Electrons at fillings 1/7, 1/3 and 3/7 of the n = 1 Landau level, between two metal gates

Spin-polarized electrons on the infinite plane are confined to the n = 1 Landau level, with ν particles per flux quantum. Lengths are in magnetic lengths ℓ, and energies in e²/ℓ. Metal planes lie at distance 3 on both sides. The pair potential is v(r) = Σⱼ (−1)ʲ/√(r² + 36j²), summed over all integers j, with transform v̂(k) = 2π tanh(3k)/k. The level's form factor is F = 1 − (1/2)x, with x = k². We bound ε, the least interaction energy per particle less the uniform mean field, in this projected model.

Bounds are rounded outwards: lower ones and their terms down, and upper ones (the trial states' energies) up. Gaps and percentages come from the printed numbers.

The guiding centres Rⱼ have a structure factor s = ⟨|Σⱼ exp(ik·Rⱼ)|²⟩/N ≥ 0, averaged over angles and without the mean density's peak. Write x = k² and [f] = ∫s f exp(−x/2) dx. A particle has on average aₘ = 2ν − 2(−1)ᵐ + [Lₘ] ≥ 0 partners of relative angular momentum m, with Laguerre's Lₘ(x). The statistics make aₘ = 0 for even m. With U = (1 − (1/2)x)² v̂/(4π), ε = ε₀ + [U]/2, where ε₀ = −½∫U exp(−x/2) dx = −0.36490, rounded down. Since s ≥ 0, any W ≤ U has [W] ≤ [U]. A certificate is a W whose moment the constraints bound from below. Interval arithmetic proves each inequality for all x > 0.

Those are the pair constraints. For three-fermion operators O, ⟨O†O + OO†⟩ ≥ 0 gives matrix conditions on the same unknowns. T2 is for a pair with odd m and a hole with angular momentum j about it, up to some m + j. Its diagonal is aₘ/4 + [ψ] ≥ 1, where ψ = 2(i!/(i + l)!) xˡ Lᵢ⁽ˡ⁾(x)² exp(−x/2), i = min(m, j) and l = |m − j|. T1 is for three particles, up to some total angular momentum, and starts with 3a₁ + a₃ ≥ 16 − 16/(3ν).

ν = 1/7.
W = 0.2419L₀ + 0.0924L₁ + 0.1555L₂ + 0.0472L₃ + 0.0168L₄ + 0.0056L₅ = 0.5594 − 0.6402x + 0.4539x²/2 − 0.1704x³/6 + 0.0448x⁴/24 − 0.0056x⁵/120 ≤ U

x | 0.5 | 1.3 | 2 | 5.1 | 7 | 13.1
U | 0.3865 | 0.0536 | 0 | 0.5319 | 1.181 | 4.255
W | 0.2926 | 0.0534 | −0.0120 | 0.5319 | 1.155 | 4.243

So [W] = 0.538 − 1.1188ν + 0.0924a₁ + 0.0472a₃ + 0.0056a₅, and ε ≥ −0.36490 + 0.18908 = −0.17582.

ν = 1/3. Use T2 for m = 1 and j = 2, with ψ = x(2 − x)² exp(−x/2). The optimum with pair constraints alone violates it, with a₁/4 + [ψ] = 0.769.
W = 0.096L₀ + 0.00775L₁ + 0.086L₂ + 0.007L₃ + 0.031ψ = 0.19675 − 0.20075x + 0.107x²/2 − 0.007x³/6 + 0.031ψ ≤ U

x | 0.5 | 1 | 2 | 4 | 6.5 | 11.8 | 15
U | 0.3865 | 0.1244 | 0 | 0.2500 | 0.9928 | 3.495 | 5.454
W | 0.1368 | 0.0671 | −0.0001 | 0.2422 | 0.9901 | 3.457 | 5.329

So [W] = 0.3655 − 0.3935ν + 0.007a₃ + 0.031(a₁/4 + [ψ] − 1), and ε ≥ −0.36490 + 0.11716 = −0.24774.

ν = 3/7. Use T2 for m = 1 and j = 2, with ψ = x(2 − x)² exp(−x/2). The optimum with pair constraints alone violates it, with a₁/4 + [ψ] = 0.694.
W = 0.1059L₀ + 0.016575L₁ + 0.0882L₂ + 0.007L₃ + 0.0351ψ = 0.217675 − 0.213975x + 0.1092x²/2 − 0.007x³/6 + 0.0351ψ ≤ U

x | 0.5 | 1 | 1.8 | 4 | 6.7 | 12.3
U | 0.3865 | 0.1244 | 0.0037 | 0.2500 | 1.067 | 3.781
W | 0.1549 | 0.0784 | 0.0036 | 0.2367 | 1.066 | 3.773

So [W] ≥ 0.19881 + 0.0044a₃ + 0.0351(a₁/4 + [ψ] − 1) + 0.0026(3a₁ + a₃ − 32/9), and ε ≥ −0.36490 + 0.09940 = −0.26550.

Upper bounds come from Hartree–Fock states. Uniform occupation gives νε₀, and each density wave adds its direct energy less its exchange. Laughlin's 1/p state has aₘ = 0 for m < p, so its energy is at most the largest that the constraints then allow. Each crystal starts as named and is iterated towards self-consistency, which changes its pattern where marked.

State | ν = 1/7 | ν = 1/3 | ν = 3/7
uniform occupation | −0.0521 | −0.1216 | −0.1563
stripes | −0.1316 (period 5.7) | −0.2055 (period 5) | −0.2311 (period 5)
triangular Wigner crystal | −0.1587 | −0.2138 | −0.2284
triangular crystal of 2-particle bubbles | −0.1452 (relaxed to a honeycomb) | −0.2100 | −0.2362
Laughlin fluid | −0.0916 (1/7) | −0.1362 (1/3) | –
triangular crystal of 3-particle bubbles | – | −0.1790 | −0.2231
domains of Laughlin's 1/3 and 2/3 | – | – | −0.1077

Optimized lower bounds follow, first from the pair constraints up to a given m, and last with one group of them left out.

Constraints | ν = 1/7 | ν = 1/3 | ν = 3/7 | Time
s ≥ 0 alone | −0.3649 | −0.3649 | −0.3649 | –
m ≤ 1 | −0.3649 | −0.3649 | −0.3649 | 0.03 s
m ≤ 3 | −0.1975 | −0.2510 | −0.2708 | 0.04 s
m ≤ 5 | −0.1757 | −0.2504 | −0.2707 | 0.07 s
m ≤ 7 | −0.1691 | −0.2499 | −0.2706 | 0.07 s
m ≤ 11 | −0.1667 | −0.2496 | −0.2702 | 0.1 s
m ≤ 15 | −0.1667 | −0.2494 | −0.2701 | 0.1 s
m ≤ 19 | −0.1666 | −0.2494 | −0.2701 | 0.1 s
pairs and T1 to 15 | −0.1666 | −0.2494 | −0.2646 | 0.3 s
pairs and T2 to 4 | −0.1666 | −0.2470 | −0.2652 | 0.2 s
pairs and T2 to 10 | −0.1666 | −0.2404 | −0.2585 | 0.4 s
pairs and T1 to 15 and T2 to 16 | −0.1664 | −0.2373 | −0.2557 | 1.5 s
m ≤ 19 without the statistics' zeros | −0.1667 | −0.2498 | −0.2705 | –
m ≤ 19 without aₘ ≥ 0 | −0.2284 | −0.2587 | −0.2739 | –

With gaps relative to the best trial state's gain over uniform occupation:
At ν = 1/7, −0.1664 ≤ ε ≤ −0.1587 (7.2%); T1 and T2 close 2.5% of the gap that pairs leave.
At ν = 1/3, −0.2373 ≤ ε ≤ −0.2138 (25%); T1 and T2 close 34% of the gap that pairs leave.
At ν = 3/7, −0.2557 ≤ ε ≤ −0.2362 (24%); T1 and T2 close 42% of the gap that pairs leave.

The first amplitudes at the relaxations' optima are uncertified, and 0 means under 0.0005.

m | 1 | 3 | 5 | 7
pseudopotential Vₘ | 0.220 | 0.136 | 0.0675 | 0.0405
ν = 1/7: aₘ with pair constraints | 0 | 0 | 0 | 0
with T1 and T2 | 0 | 0 | 0 | 0
in the best trial state | 0 | 0.01 | 0.10 | 0.39
ν = 1/3: aₘ with pair constraints | 0.13 | 0 | 5.04 | 1.30
with T1 and T2 | 0.61 | 0 | 2.84 | 1.54
in the best trial state | 0.28 | 1.40 | 2.08 | 1.52
ν = 3/7: aₘ with pair constraints | 0.88 | 0 | 5.19 | 1.67
with T1 and T2 | 1.16 | 0.44 | 3.04 | 1.90
in the best trial state | 1.21 | 1.09 | 1.88 | 2.22